Magnetization steps of spins 3/2 on a tube of 4 stacked triangles

All 12 sites have spin s = 3/2. H = Σ J Sᵢ·Sⱼ over 21 bonds:
J = 3 on 1–2, 1–3, 2–3, 4–5, 4–6, 5–6, 7–8, 7–9, 8–9, 10–11, 10–12, 11–12
J = 2 on 1–4, 2–5, 3–6, 4–7, 5–8, 6–9, 7–10, 8–11, 9–12
Bound the lowest energy E(S) of each total spin. With M the total Sᶻ, which M are provably the ground state's in H − hM?

Bounds on E(S) are rounded outwards (lower ones down, upper ones up), and the largest ε is rounded up. Gaps, steps and percentages come from the printed numbers.

The polarized state has E(18) = 12×6.75 + 9×4.5 = 121.5. A magnon Σ uᵢS⁻ᵢ lowers this by ε if εuᵢ = Σⱼ J sⱼ(uᵢ − uⱼ). Here Σⱼ J sⱼ is 12 on {1,2,3,10,11,12} and 15 on {4…9}, which leads to ε(ε − 6)(ε − 27/2)²(ε − 39/2)²(ε² − 12ε + 18)(ε² − 39ε + 1449/4)² = 0. The largest ε is the top root of ε² − 39ε + 1449/4, just under 23.7427 (2-fold). With each spin split into 2s spins 1/2, magnons are bosons whose hard cores and SᶻSᶻ repulsion (J > 0) only raise the energy, so E(18 − k) ≥ 121.5 − 23.7427k, and ε is the saturation field.

For S = 15, split H − 20.5M into solvable pieces, whose minima add up to a lower bound. S(A) sums the spins on the sites A, and a ⊗ b → c gives the sizes of two spins and of their sum. M′ is a piece's own M:
  S₁·S₄ − 3M′ is least at 3/2 ⊗ 3/2 → 2: −0.75 − 3×2 = −6.75; likewise S₂·S₅, S₃·S₆, S₇·S₁₀, S₈·S₁₁ and S₉·S₁₂
  S₄·S(1,7) − 3.5M′ is least at 3/2 ⊗ 3 → 5/2: −3.5 − 3.5×(5/2) = −12.25; likewise S₅·S(2,8), S₆·S(3,9), S₇·S(4,10), S₈·S(5,11) and S₉·S(6,12)
  1.5 S(1,2,3)² − 14M′ is least at spin 9/2: 1.5×24.75 − 14×(9/2) = −25.875; likewise S(10,11,12)²
  1.5 S(4,5,6)² − 10.5M′ is least at spin 5/2: 1.5×8.75 − 10.5×(5/2) = −13.125; likewise S(7,8,9)²
Bonds in several pieces get their full J: 2×1 = 2 on 1–4, 4–7 (and bonds equivalent by symmetry). The pieces' fields total 14 + 3.5 + 3 = 20.5 on 1, 2, 3, 10, 11, 12; 10.5 + 2×3.5 + 3 = 20.5 on 4…9. Subtract the squares' s(s+1) terms, 67.5. The sum is −6×6.75 − 6×12.25 − 2×25.875 − 2×13.125 − 67.5 = −259.5, so at M = S, E(S) ≥ −259.5 + 20.5S.

A moment bound minimizes ⟨H⟩ requiring only ⟨O†O⟩ ≥ 0 for spin polynomials O of a given degree (at degree 3, scalars and vectors on connected sites), and that S² acts as S(S+1) in the moments used. From degree 2 it also uses two facts about a sector's lowest state: ⟨[H, Sᵢ·Sⱼ×Sₖ]⟩ = 0, and ⟨[O, [H, O]]⟩ ≥ 0 for O = Σ c Sᵢ·Sⱼ. At S = 15 the sizes are 10 (<0.1 s), 232 (0.3 s) and 1272 (2 s) moments. Certified bounds on E(S), with the pieces retuned for each S:
S | multiplets | magnons ≥ | pieces ≥ | degree 1 ≥ | degree 2 ≥ | degree 3 ≥ | trial ≤
17 | 11 | 97.75 | 96.00 | 53.15 | 96.97 | 97.75 | 97.76
16 | 66 | 74.01 | 70.50 | 32.01 | 74.22 | 75.22 | 75.66
15 | 286 | 50.27 | 48.00 | 12.20 | 53.08 | 54.34 | 55.03
14 | 989 | 26.52 | 27.50 | −6.33 | 33.44 | 34.92 | 35.91
13 | 2871 | 2.78 | 8.00 | −23.58 | 15.21 | 16.85 | 18.06
12 | 7216 | −20.96 | −11.50 | −39.56 | −1.65 | 0.08 | 1.44
11 | 16,016 | −44.70 | −27.00 | −54.29 | −17.20 | −15.39 | −13.88
10 | 31,812 | −68.45 | −42.50 | −67.78 | −31.45 | −29.60 | −27.98
9 | 57,068 | −92.19 | −57.00 | −80.03 | −44.42 | −42.53 | −40.86
8 | 93,016 | −115.93 | −71.50 | −91.04 | −56.11 | −54.20 | −52.49
7 | 138,216 | −139.67 | −83.00 | −100.82 | −66.51 | −64.61 | −62.89
6 | 187,396 | −163.42 | −94.50 | −109.37 | −75.65 | −73.74 | −72.05
5 | 231,308 | −187.16 | −103.00 | −116.70 | −83.50 | −81.58 | −79.96
4 | 258,192 | −210.90 | −108.50 | −122.80 | −90.06 | −88.11 | −86.61
3 | 256,816 | −234.65 | −114.00 | −127.69 | −95.33 | −93.33 | −91.98
2 | 220,286 | −258.39 | −119.50 | −131.35 | −99.28 | −97.19 | −96.08
1 | 149,226 | −282.13 | −120.50 | −133.79 | −101.89 | −99.68 | −98.87
0 | 52,844 | −305.87 | −121.50 | −135.01 | −103.17 | −100.82 | −100.35

Relative to the spectrum's width, about 121.5 + 100.35 = 221.85, the worst gaps to the trial energies are 93% for magnons (at S = 0), 11% for pieces (at S = 2), 20% for degree 1 (at S = 17), 1.6% for degree 2 (at S = 7) and 0.78% for degree 3 (at S = 7).

M = S is lowest wherever its trial energy − hS is below the lower bound − hS′ of every other spin S′. That proves these steps below saturation:
  M = 0 between h = 0 and −99.68 + 100.35 = 0.67
  M = 15 between h = 55.03 − 34.92 = 20.11 and 75.22 − 55.03 = 20.19
  M = 16 between h = 75.66 − 54.34 = 21.32 and 97.75 − 75.66 = 22.09
  M = 17 between h = 97.76 − 75.22 = 22.54 and 121.5 − 97.76 = 23.74
The widest of these, at 17/18 of the full M, spans 5.1% of the saturation field. The table leaves M = 1, 2, 3, 4, 5, 6, 7, 8, 9, 10, 11, 12, 13 and 14 undecided.